Handy–Bessis bounds for the potential −2/r + 2r + 0.1r⁴ (three dimensions, ℓ = 0)

A particle in three dimensions has H = p² + V(r), with V = −2/r + 2r + 0.1r⁴ and ħ = 2m = 1. Its angular momentum is ℓ = 0. Bound the lowest level of this sector, E₀.

Bounds, including derived ones, are rounded outwards (lower ones down, upper ones up). Widths come from the printed numbers.

The reduced radial function u obeys −u″ + Uu = Eu, with U = V, and vanishes at the origin like r. The lowest state has no node, so μₜ = ∫rᵗ Gu dr, with G = r, are the moments of a positive measure. For a test function Gh, (H − E)Gh = GR with
  R = −h″ − 2r⁻¹h′ + (0.1r⁴ + 2r − 2r⁻¹ − E)h.
At E = E₀, ∫GRu dr = 0. Taking h = rᵗ gives
  0.1μₜ₊₄ + 2μₜ₊₁ − Eμₜ − 2μₜ₋₁ − t(t + 1)μₜ₋₂ = 0
With μ₀ = 1, in terms of E, μ₁, μ₋₁, μ₂ and μ₃,
  μ₄ = 10E − 20μ₁ + 20μ₋₁
  μ₅ = 20 + 10Eμ₁ + 20μ₋₁ − 20μ₂
  μ₆ = 60 + 20μ₁ + 10Eμ₂ − 20μ₃
  μ₇ = −200E + 520μ₁ − 400μ₋₁ + 20μ₂ + 10Eμ₃

Their Hankel matrix must be positive, also when weighted by r⁻¹. For instance,
  μ₂μ₄ − μ₃² = 10Eμ₂ − 20μ₁μ₂ + 20μ₂μ₋₁ − μ₃² ≥ 0
  μ₃μ₅ − μ₄² = −100E² + 400Eμ₁ + 20μ₃ − 400Eμ₋₁ − 400μ₁² + 10Eμ₁μ₃ + 800μ₁μ₋₁ − 20μ₂μ₃ + 20μ₃μ₋₁ − 400μ₋₁² ≥ 0
Where that fails, some h has R > 0, which the integral above forbids at E₀. At E = −1,
  h = r² − 3r + 2.94
  h′ = 2r − 3
  h″ = 2
  R = 0.1r⁶ − 0.3r⁵ + 0.294r⁴ + 2r³ − 5r² + 0.88r + 2.94 + 0.12r⁻¹
R is positive for r > 0, with minimum 0.19 at r ≈ 1.48. As h > 0 too, the local energy E + R/h exceeds E, and E₀ > −1 (Barta).
At E = 2,
  h = r⁴ − 2r³ − 20r² + 80r − 81
  h′ = 4r³ − 6r² − 40r + 80
  h″ = 12r² − 12r − 40
  R = 0.1r⁸ − 0.2r⁷ − 2r⁶ + 10r⁵ − 14.1r⁴ − 38r³ + 184r² − 258r + 122 + 2r⁻¹
R is positive for r > 0, with minimum 1.9 at r ≈ 2.55. Here h changes sign at r ≈ 2.14. Kept only where h < 0, so that hR < 0, the test function is a trial state of energy below E, so E₀ < 2.
The table has the best bounds found as more moments are used, each with an exactly checked h. Diagonalization guides the search for E. The interval's width is relative to the first excitation energy in this sector, E₁ − E₀ ≈ 5.09.

moments up to | matrix size | E₀ | width | seconds
r⁴ | 3 | none | — | 0.02
r⁶ | 4 | ≥ −0.5 | — | 0.03
r⁸ | 5 | [1.15, 1.77] | 0.12 | 0.04
r¹⁰ | 6 | [1.24, 1.345] | 0.021 | 0.04
r¹² | 7 | [1.3232, 1.3264] | 6.3×10⁻⁴ | 0.06
r¹⁴ | 8 | [1.32486, 1.3261] | 2.4×10⁻⁴ | 0.06
r¹⁶ | 9 | [1.325212, 1.325275] | 1.2×10⁻⁵ | 0.08
r²⁰ | 11 | [1.32523641, 1.32523688] | 9.2×10⁻⁸ | 0.1

With moments up to r¹⁰: without the matrix weighted by r⁻¹, only E₀ ≥ −0.6 is found. Any positive factor may multiply both the measure and the test function, which changes the recursion. With moments up to r¹⁰, and factors scaled to the diagonalized state's size:

factor | E₀ | width
exp(−0.7r) | [1.3225, 1.339] | 0.0032
exp(−2r) | [1.3204, 1.336] | 0.0031
exp(−5r) | [1.312, 1.54] | 0.045
exp(−0.4r²) | [1.3234, 1.3274] | 7.9×10⁻⁴
exp(−r²) | [1.14, 1.347] | 0.041
exp(−2r²) | [−460.4, 1.70] | 91

With the factor exp(−0.4r²),
  R = −h″ + (1.6r − 2r⁻¹)h′ + (0.1r⁴ − 0.64r² + 2r + 2.4 − 2r⁻¹ − E)h
  0.1μₜ₊₄ − 0.64μₜ₊₂ + 2μₜ₊₁ + [0.8(2t + 3) − E]μₜ − 2μₜ₋₁ − t(t + 1)μₜ₋₂ = 0
At E = 1.305,
  h = r⁴ − 7.4r³ + 24.5r² − 47.5r + 47.4
  h′ = 4r³ − 22.2r² + 49r − 47.5
  h″ = 12r² − 44.4r + 49
  R = 0.1r⁸ − 0.74r⁷ + 1.81r⁶ + 1.986r⁵ − 18.245r⁴ + 33.777r³ − 25.3085r² + 6.5875r − 0.097 + 0.2r⁻¹
R is positive for r > 0, with minimum 0.025 at r ≈ 0.853. Also h > 0, so E₀ > 1.305.
At E = 1.46,
  h = r⁴ + 1000r³ − 5000r² + 11600r − 12200
  h′ = 4r³ + 3000r² − 10000r + 11600
  h″ = 12r² + 6000r − 10000
  R = 0.1r⁸ + 100r⁷ − 500.64r⁶ + 522r⁵ + 3987.34r⁴ − 11686r³ + 8288r² + 3064r − 4668 + 1200r⁻¹
R is positive for r > 0, with minimum 67 at r ≈ 1.42. Here h changes sign at r ≈ 2.25, so E₀ < 1.46.

moments up to | E₀ with this factor | width | seconds
r⁴ | none | — | 0.02
r⁶ | [0.06, 2.3] | 0.44 | 0.03
r⁸ | [1.310, 1.43] | 0.024 | 0.04
r¹⁰ | [1.3234, 1.3274] | 7.9×10⁻⁴ | 0.05
r¹² | [1.3246, 1.32547] | 1.7×10⁻⁴ | 0.06
r¹⁴ | [1.325208, 1.325242] | 6.7×10⁻⁶ | 0.08
r¹⁶ | [1.3252359, 1.32523694] | 2.0×10⁻⁷ | 0.09

Together, these bounds put E₀ in [1.32523641, 1.32523688]. E₀ is concave in the coefficient of r⁴ in V, with slope ⟨r⁴⟩. The same method gives E₀ ≥ 1.2802685 at 0.07 and E₀ ≥ 1.3670451 at 0.13. The chords to E₀ ≤ 1.32523688 at 0.1 put ⟨r⁴⟩ in [1.39, 1.50], and diagonalization gives 1.44.

Perturbation theory about the Coulomb potential −4/r, whose lowest state is r exp(−2r), multiplies that state by 1 + h₁ + h₂ + …, with
  h₁ = (3200r − 875r² − 50r³ − 30r⁴ − 16r⁵)/3200
  h₂ = (598267125r² − 361475250r³ + 41981850r⁴ − 1079280r⁵ − 105600r⁶ + 2836800r⁷ + 338400r⁸ + 94720r⁹ + 18432r¹⁰)/1474560000
Its partial sums, of the terms as rounded, compare with the best bounds on E₀ as follows.

order | energy term | sum | (sum − nearer bound)/(E₁ − E₀)
0 and 1 | 105/64 ≈ 1.641 | 1.641 | 0.062
2 | ≈ −0.434 | 1.207 | −0.023
3 | ≈ 0.413 | 1.620 | 0.058
4 | ≈ −4.100 | −2.480 | −0.75
5 | ≈ 106.644 | 104.164 | 20

Let E* be the lowest level for ℓ = 1. With test functions r² exp(−0.4r²) h,
  R = −h″ + (1.6r − 4r⁻¹)h′ + (0.1r⁴ − 0.64r² + 2r + 4 − 2r⁻¹ − E)h
  0.1μₜ₊₄ − 0.64μₜ₊₂ + 2μₜ₊₁ + [0.8(2t + 5) − E]μₜ − 2μₜ₋₁ − t(t + 3)μₜ₋₂ = 0
  μ₄ = −40 + 10E − 20μ₁ + 20μ₋₁ + 6.4μ₂
  μ₅ = 20 − 56μ₁ + 10Eμ₁ + 40μ₋₁ − 20μ₂ + 6.4μ₃
  μ₆ = −156 + 64E − 108μ₁ + 128μ₋₁ − 31.04μ₂ + 10Eμ₂ − 20μ₃
At E = 4.5,
  h = r² − 7r + 13.8
  h′ = 2r − 7
  h″ = 2
  R = 0.1r⁶ − 0.7r⁵ + 0.74r⁴ + 6.48r³ − 20.132r² + 17.9r − 2.9 + 0.4r⁻¹
R is positive for r > 0, with minimum 0.047 at r ≈ 1.78. Also h > 0, so E* > 4.5.
At E = 5,
  h = r² + 400r − 1200
  h′ = 2r + 400
  h″ = 2
  R = 0.1r⁶ + 40r⁵ − 120.64r⁴ − 254r³ + 1570.2r² − 2162r + 390 + 800r⁻¹
R is positive for r > 0, with minimum 38 at r ≈ 1.69. Here h changes sign at r ≈ 2.98, so E* < 5.
Moments up to r¹⁶ put E* in [4.6770249, 4.6770283], and E* − E₀ in [3.35178802, 3.35179189].